Moments of a positive wave function for a sextic potential in three dimensions

(a) A particle in three dimensions has H = −∇² + V with V = r⁶ + 4r⁴ − r² (ħ²/2m = 1). E₀ is its lowest energy with angular momentum ℓ = 2. Enclose E₀ by the method of Handy and Bessis, with no trial state.
(b) As in (a), with V = r⁶ + 4r⁴ − 4r².

Bounds are rounded outwards (lower ones down, upper ones up). Gaps and percentages come from the rounded numbers as printed.

(a) Writing ψ = r²Yf(r), with Y a spherical harmonic, makes f a radial function in 7 dimensions, with ∇²f = f″ + 6f′/r and weight r⁶.

The lowest eigenfunction f is positive, so μₙ = (r²ⁿ e^(−r⁴/4 − r²), f) are moments of a positive measure; set μ₀ = 1. Moving H onto the test function gives Eμₙ = (H(r²ⁿ e^(−r⁴/4 − r²)), f), which fixes each next moment.

Eμ₀ = 14μ₀ + 4μ₁ gives μ₁ = (E − 14)/4. Now μ₁ ≥ 0, that is E ≥ 14.

Eμ₁ = −14μ₀ + 22μ₁ + 8μ₂ gives μ₂ = (E² − 36E + 364)/32. By Cauchy–Schwarz, μ₀μ₂ − μ₁² ≥ 0, that is −E² + 20E − 28 ≥ 0. Its real zeros are near 1.51 and 18.4853. It is negative for E ≥ 18.49, so E₀ < 18.49.

Eμ₂ = −36μ₁ + 30μ₂ + 12μ₃ gives μ₃ = (E³ − 66E² + 1732E − 14952)/384. By Cauchy–Schwarz, μ₁μ₃ − μ₂² ≥ 0, that is −E⁴ + 56E³ − 760E² + 224E + 21168 ≥ 0. Its real zeros are near −4.43, 7.67, 17.8531 and 34.9. It is negative on [14, 17.85], so E₀ > 17.85.

So 17.85 ≤ E₀ ≤ 18.49, a gap of 3.5% of the height above the bottom of the well (18.1). Numerically (uncertified) E₀ ≈ 18.053. On the same scale the lower bounds 14.00 and 17.85 miss it by 22% and 1.1%, and the upper by 2.4%.

(b) Eμ₀ = 14μ₀ + μ₁ gives μ₁ = E − 14. Now μ₁ ≥ 0, that is E ≥ 14.

Eμ₁ = −14μ₀ + 22μ₁ + 5μ₂ gives μ₂ = (E² − 36E + 322)/5. By Cauchy–Schwarz, μ₀μ₂ − μ₁² ≥ 0, that is −2E² + 52E − 329 ≥ 0. Its real zeros are near 10.9 and 15.12132. It is negative for E ≥ 15.122, so E₀ < 15.122.

Eμ₂ = −36μ₁ + 30μ₂ + 9μ₃ gives μ₃ = (E³ − 66E² + 1582E − 12180)/45. By Cauchy–Schwarz, μ₁μ₃ − μ₂² ≥ 0, that is −2E⁴ + 124E³ − 2465E² + 18508E − 40278 ≥ 0. Its real zeros are near 3.63, 11.7, 15.02601 and 31.7. It is negative on [14, 15.026], so E₀ > 15.026.

So 15.026 ≤ E₀ ≤ 15.122, a gap of 0.60% of the height above the bottom of the well (16.0). Numerically (uncertified) E₀ ≈ 15.0511. On the same scale the lower bounds 14.000 and 15.026 miss it by 6.6% and 0.16%, and the upper by 0.44%.